The vorticity at which a superconducting ring nucleates in a non-uniform field

The linearized Ginzburg–Landau operator H = (−i∇ − A)² − 16r² acts on the continuum ring 1/2 < r < 1, with ψ = 0 at r = 1/2 and ∂ψ/∂r = −½ψ at r = 1. The field is B = 12r², in the hole too, so A_φ = 3r³. Which angular factor e^(imφ) has the lowest level E, and what is E?

Bounds are rounded outwards (lower ones down, upper ones up). Gaps come from the printed numbers.

The enclosed flux is Φ = 3r⁴ quanta, and sector m has the potential (m − Φ)²/r² − 16r². Since 0.1875 ≤ Φ ≤ 3, any m < 0 or m > 3 has a higher potential everywhere than the nearer of those two, and can't be lowest. Put r = 1/2 + ½x and call the radial function f(x). For f > 0 obeying the boundary conditions, a sector's lowest level lies within the range of Hf/f (Barta). When its numerator and denominator are expanded in x^j(1 − x)^(n − j), with n the larger degree, Hf/f is a weighted mean of the ratios of their coefficients. Numerical solutions suggest separating the sectors at −1.21.

m = 2: Hf = [−(256 + 512x + 256x²)f″ − (256 + 256x)f′ + (585 − 1720x − 2436x² − 1288x³ + 182x⁴ + 504x⁵ + 252x⁶ + 72x⁷ + 9x⁸)f]/(64 + 128x + 64x²), with f′(1) = −(1/4)f(1).
  f = x(36 − 18x + 28x² − 51x³ + 47x⁴ − 39x⁵ + 22x⁶ − 5x⁷), f′ = 36 − 36x + 84x² − 204x³ + 235x⁴ − 234x⁵ + 154x⁶ − 40x⁷,
  Hf/f = (−3516 − 4866x + 20060x² − 113539x³ + 198343x⁴ − 82023x⁵ − 86126x⁶ + 78509x⁷ − 5826x⁸ − 10564x⁹ − 788x¹⁰ + 3275x¹¹ + 639x¹² − 27x¹³ − 162x¹⁴ − 45x¹⁵)/(2304 + 3456x + 1792x² − 832x³ − 1728x⁴ + 256x⁵ − 576x⁶ + 768x⁸ − 320x⁹).
The ratios are −3516/2304 ≈ −1.53, −57606/38016 ≈ −1.52, −417244/292096 ≈ −1.43, −1895345/1385280 ≈ −1.37, −6170009/4531008 ≈ −1.36, −15086078/10817216 ≈ −1.39, −27972483/19455616 ≈ −1.44, −39283708/26820288 ≈ −1.46, −41693360/28543872 ≈ −1.46, −33375296/23428288 ≈ −1.42, −20083168/14692992 ≈ −1.37, −9020032/6906880 ≈ −1.31, −2976000/2353472 ≈ −1.26, −692480/548352 ≈ −1.26, −101376/78080 ≈ −1.30, −6656/5120 ≈ −1.30, all below −1.21.

m = 0: Hf = [−(256 + 256x)f″ − 256f′ − (247 + 705x + 579x² − 59x³ − 315x⁴ − 189x⁵ − 63x⁶ − 9x⁷)f]/(64 + 64x).
  f = x(26 − 13x − x²), f′ = 26 − 26x − 3x²,
  Hf/f = (8426 − 12815x − 5642x² + 9766x³ + 8002x⁴ + 760x⁵ − 1134x⁶ − 774x⁷ − 180x⁸ − 9x⁹)/(1664 + 832x − 896x² − 64x³).
The ratios are 8426/1664 ≈ 5.06, 63019/15808 ≈ 3.99, 195174/65664 ≈ 2.97, 319236/156736 ≈ 2.04, 292152/237056 ≈ 1.23, 154416/235584 ≈ 0.66, 69920/153728 ≈ 0.45, 52928/63424 ≈ 0.83, 30336/14976 ≈ 2.03, 6400/1536 ≈ 4.17, all above −1.21.

m = 1: Hf = [−(256 + 512x + 256x²)f″ − (256 + 256x)f′ − (87 + 1336x + 1860x² + 904x³ − 278x⁴ − 504x⁵ − 252x⁶ − 72x⁷ − 9x⁸)f]/(64 + 128x + 64x²).
  f = x(170 − 85x + 54x² − 96x³ + 45x⁴ − 4x⁵), f′ = 170 − 170x + 162x² − 384x³ + 225x⁴ − 24x⁵,
  Hf/f = (−10694 − 45133x + 125974x² − 153836x³ − 72415x⁴ + 168886x⁵ + 23440x⁶ − 41892x⁷ − 23240x⁸ + 499x⁹ + 2898x¹⁰ + 1368x¹¹ + 117x¹² − 36x¹³)/(10880 + 16320x + 3456x² − 4672x³ − 5952x⁴ − 640x⁵ + 2368x⁶ − 256x⁷).
The ratios are −10694/10880 ≈ −0.983, −184155/157760 ≈ −1.167, −1249754/1047936 ≈ −1.193, −4805384/4222144 ≈ −1.138, −12257675/11507008 ≈ −1.065, −22723772/22386752 ≈ −1.015, −32217552/31958336 ≈ −1.008, −35391232/33863744 ≈ −1.045, −29524224/26609728 ≈ −1.110, −17947136/15301248 ≈ −1.173, −7532544/6253632 ≈ −1.205, −2040576/1719296 ≈ −1.187, −323840/284928 ≈ −1.137, −24064/21504 ≈ −1.119, all above −1.21.

m = 3: Hf = [−(256 + 512x + 256x²)f″ − (256 + 256x)f′ + (1769 − 2104x − 3012x² − 1672x³ + 86x⁴ + 504x⁵ + 252x⁶ + 72x⁷ + 9x⁸)f]/(64 + 128x + 64x²).
  f = x(6 − 3x + 7x² − 8x³ + 2x⁴), f′ = 6 − 6x + 21x² − 32x³ + 10x⁴,
  Hf/f = (2934 − 17163x + 31599x² − 20148x³ − 7982x⁴ + 10950x⁵ + 7954x⁶ − 828x⁷ − 2258x⁸ − 531x⁹ − 9x¹⁰ + 72x¹¹ + 18x¹²)/(384 + 576x + 448x² + 192x³ − 448x⁴ − 256x⁵ + 128x⁶).
The ratios are 2934/384 ≈ 7.64, 18045/5184 ≈ 3.48, 36450/32128 ≈ 1.13, −2643/120832 ≈ −0.02, −146924/306560 ≈ −0.48, −326416/551040 ≈ −0.59, −413824/716928 ≈ −0.58, −351424/677632 ≈ −0.52, −176896/460032 ≈ −0.38, −9472/217920 ≈ −0.04, 48640/68096 ≈ 0.71, 26880/12544 ≈ 2.14, 4608/1024 ≈ 4.50, all above −1.21.

So the ground state has m = 2. Polynomials fitted to flatten Hf/f about the numerical energies, checked exactly, for it and for m = 1, which lies about 0.210 higher:
degree | E ≥ | E ≤ | m = 1 level ≥ | ≤ | E's gap/splitting | seconds
3 | −4 | 19 | −2.2 | 7.6 | 110 | 0.01
4 | −5 | 6 | −3.0 | 3.5 | 52 | 0.01
6 | −1.60 | −1.05 | −1.20 | −1.05 | 2.6 | 0.02
8 | −1.353 | −1.323 | −1.1321 | −1.1242 | 0.14 | 0.03
11 | −1.33837 | −1.33799 | −1.128293 | −1.128211 | 0.0018 | 0.04
15 | −1.33818038 | −1.33817963 | −1.12825215 | −1.12825202 | 3.6e-6 | 0.07

The candidate sectors' lowest levels are about 1.869 (m = 0), −1.128 (m = 1), −1.338 (m = 2) and 1.128 (m = 3).

The lowest sector as B is scaled:
factor | m | lower | upper
0.3 | 0 | −1.9552 | −1.9551
0.55 | 1 | −2.0834 | −2.0833
0.85 | 1 | −1.6343 | −1.6342
1 | 2 | −1.3382 | −1.3381
1.1 | 2 | −1.3300 | −1.3299
So E is lower at factor 0.55 than at 0.3, although the field is stronger.